The ground-state spin of Mn₁₀ as a 10-site fragment of the face-centred cubic lattice

All 10 sites are Mn²⁺ (s = 5/2). H = Σ J Sᵢ·Sⱼ over 13 bonds (model values, cm⁻¹):
J = 4 on 1–6, 8–9, 9–10
J = 3 on 1–2, 2–3, 2–6, 3–4, 3–6, 8–10
J = 2 on 4–5, 6–9, 7–8, 7–10
Without diagonalizing, which total spin from 0 to 25 has the least energy E(S)? M is the total Sᶻ.

Bounds are rounded outwards (lower ones down, upper ones up). Differences and the percentage come from the printed bounds.

Lieb–Mattis fails on the loop 1–2–6–1, with its 3 antiferromagnetic bonds. A best collinear state turns 2, 4, 6, 8, 10 down and frustrates 2–6, 8–10, for an energy −237.5 + 2×37.5 = −162.5 and |M| = 0.

S(A) sums the spins on the sites A, and a ⊗ b → c gives the sizes of two spins and of their sum. In a coupled state Sᵢ acts as gᵢS(A) (projection theorem), with g = 1 at first. Joining A to B adds the energy K times the product S(A)·S(B), where K = Σ J gᵢgⱼ over the bonds between them:
  Align S(3,5) to 5: g = 1/2.
  Align S(6,8) to 5: g = 1/2.
  Align S(7,9) to 5: g = 1/2.
  S(7,9) with S₁₀, 5 ⊗ 5/2 → 5/2: product (8.75 − 30 − 8.75)/2 = −15, K = 2×(1/2) + 4×(1/2) = 3, energy −45; g scales by (30 − 15)/8.75 = 12/7 and −5/7.
  S(6,8) with S(7,9,10), 5 ⊗ 5/2 → 5/2: product (8.75 − 30 − 8.75)/2 = −15, K = 2×2×(1/2)×(6/7) + 4×(1/2)×(6/7) + 3×(−5/7)×(1/2) = 33/14, energy −495/14; g scales by (30 − 15)/8.75 = 12/7 and −5/7.
  S(3,5) with S₄, 5 ⊗ 5/2 → 5/2: product (8.75 − 30 − 8.75)/2 = −15, K = 3×(1/2) + 2×(1/2) = 2.5, energy −37.5; g scales by (30 − 15)/8.75 = 12/7 and −5/7.
  S₂ with S(6…10), 5/2 ⊗ 5/2 → 5: product (30 − 8.75 − 8.75)/2 = 6.25, K = 3×(6/7) = 18/7, energy 225/14; g scales by 1/2 and 1/2.
  S₁ with S(3,4,5), 5/2 ⊗ 5/2 → 5: product (30 − 8.75 − 8.75)/2 = 6.25, K = 0, energy 0; g scales by 1/2 and 1/2.
  S(1,3,4,5) with S(2,6…10), 5 ⊗ 5 → 0: product (0 − 30 − 30)/2 = −30, K = 3×(1/2)×(1/2) + 4×(3/7)×(1/2) + 3×(3/7)×(1/2) + 3×(3/7)×(3/7) = 549/196, energy −8235/98.
So min E ≤ −45 − 495/14 − 37.5 + 225/14 − 8235/98 = −9105/49, with S = 0. A matrix-product state certifies E(0) ≤ −191.59. Any sector with a lower bound above that is out.

Split H − 11.5M into solvable pieces, whose minima add up to a lower bound. M′ is a piece's own M:
  S₁·S₂ − 3M′ is least at 5/2 ⊗ 5/2 → 2: −5.75 − 3×2 = −11.75
  3 S₃·S₄ − 5.5M′ is least at 5/2 ⊗ 5/2 → 1: 3×(−7.75) − 5.5×1 = −28.75
  2 S₄·S₅ − 6M′ is least at 5/2 ⊗ 5/2 → 2: 2×(−5.75) − 6×2 = −23.5
  S₇·S₈ − 3M′ is least at 5/2 ⊗ 5/2 → 2: −5.75 − 3×2 = −11.75; likewise S₇·S₁₀
  2 S₆·S(1,9) − 3M′ is least at 5/2 ⊗ 5 → 5/2: 2×(−15) − 3×(5/2) = −37.5
  0.5 S(1,2,6)² − 2.5M′ is least at spin 3/2: 0.5×3.75 − 2.5×(3/2) = −1.875
  S(2,3,6)² − 3M′ is least at spin 1/2: 0.75 − 3×(1/2) = −0.75
  1.5 S(8,9,10)² − 4.5M′ is least at spin 1/2: 1.5×0.75 − 4.5×(1/2) = −1.125
  S(1,3)·S(2,6) − 3M′ is least at 5 ⊗ 5 → 2: −27 − 3×2 = −33
  S(7,9)·S(8,10) − 4M′ is least at 5 ⊗ 5 → 3: −24 − 4×3 = −36
Bonds in several pieces get their full J: 3×1 = 3 on 1–2; 2 + 2×1 = 4 on 1–6; 2 + 1 = 3 on 2–3, 2–6, 3–6; 2×1 = 2 on 7–8; 3 + 1 = 4 on 8–9 (and bonds equivalent by symmetry). The pieces' fields total 3×3 + 2.5 = 11.5 on 1, 2, 6; 5.5 + 2×3 = 11.5 on 3; 6 + 5.5 = 11.5 on 4; 6 on 5; 4 + 2×3 = 10 on 7; 4.5 + 4 + 3 = 11.5 on 8, 9, 10. The field missing on single spins costs at most 5.5×(5/2) + 1.5×(5/2) = 17.5. Subtract the squares' s(s+1) terms, 78.75. The sum is −11.75 − 28.75 − 23.5 − 2×11.75 − 37.5 − 1.875 − 0.75 − 1.125 − 33 − 36 − 17.5 − 78.75 = −294, so at M = S, E(S) ≥ −294 + 11.5S. That reaches −191.59 at S ≈ 8.91, and excludes S ≥ 9.

A moment bound minimizes ⟨H⟩ requiring only ⟨O†O⟩ ≥ 0 for spin polynomials O of a given degree (at degree 3, scalars and vectors on connected sites), and that S² acts as S(S+1) in the moments used. Optimality adds two facts about a sector's lowest state: ⟨[H, Sᵢ·Sⱼ×Sₖ]⟩ = 0, and ⟨[O, [H, O]]⟩ ≥ 0 for O = Σ c Sᵢ·Sⱼ. Certified bounds on E(S) (costs are for S = 0), with a dash where one wasn't run:
S | multiplets | degree 1 (37 moments, <0.1 s) ≥ | degree 2 (776, 0.7 s) ≥ | + optimality (776, 1 s) ≥ | + degree 3 (1979, 5 s) ≥ | trial ≤
0 | 70,146 | −227.51 | −192.03 | −191.90 | −191.64 | −191.59
1 | 204,050 | −226.67 | −191.39 | −191.25 | −190.88 | −190.70
2 | 319,725 | −224.99 | −189.71 | – | – | –
3 | 407,925 | −222.41 | −187.03 | – | – | –
4 | 463,155 | −218.88 | −183.29 | – | – | –
5 | 484,155 | −214.36 | −178.44 | – | – | –
6 | 473,670 | −208.80 | −172.45 | – | – | –
7 | 437,590 | −202.16 | −165.30 | – | – | –
8 | 383,670 | −194.41 | −156.97 | – | – | –
The spins not listed are already excluded.

Degree 1 removes none; degree 2 removes S = 1 to 8. E(0) is enclosed to 0.05 cm⁻¹ (0.026% of 191.59). So the ground state has S = 0, as the collinear state suggests. The lowest level of another spin lies between −190.88 + 191.59 = 0.71 and −190.7 + 191.64 = 0.94 cm⁻¹ higher.

Uncertified, symmetrized ⟨Sᵢ·Sⱼ⟩ at S = 0 in the last relaxation (trial state in brackets), for one bond of each symmetry class: −7.21 (−7.22) on 1–2, −7.36 (−7.36) on 1–6, −7.19 (−7.19) on 2–3, 5.92 (5.93) on 2–6, −6.83 (−6.83) on 3–4, −6.58 (−6.58) on 3–6, −7.83 (−7.82) on 4–5, −5.82 (−5.82) on 6–9, −7.41 (−7.41) on 7–8, −7.29 (−7.29) on 8–9, 6.25 (6.25) on 8–10.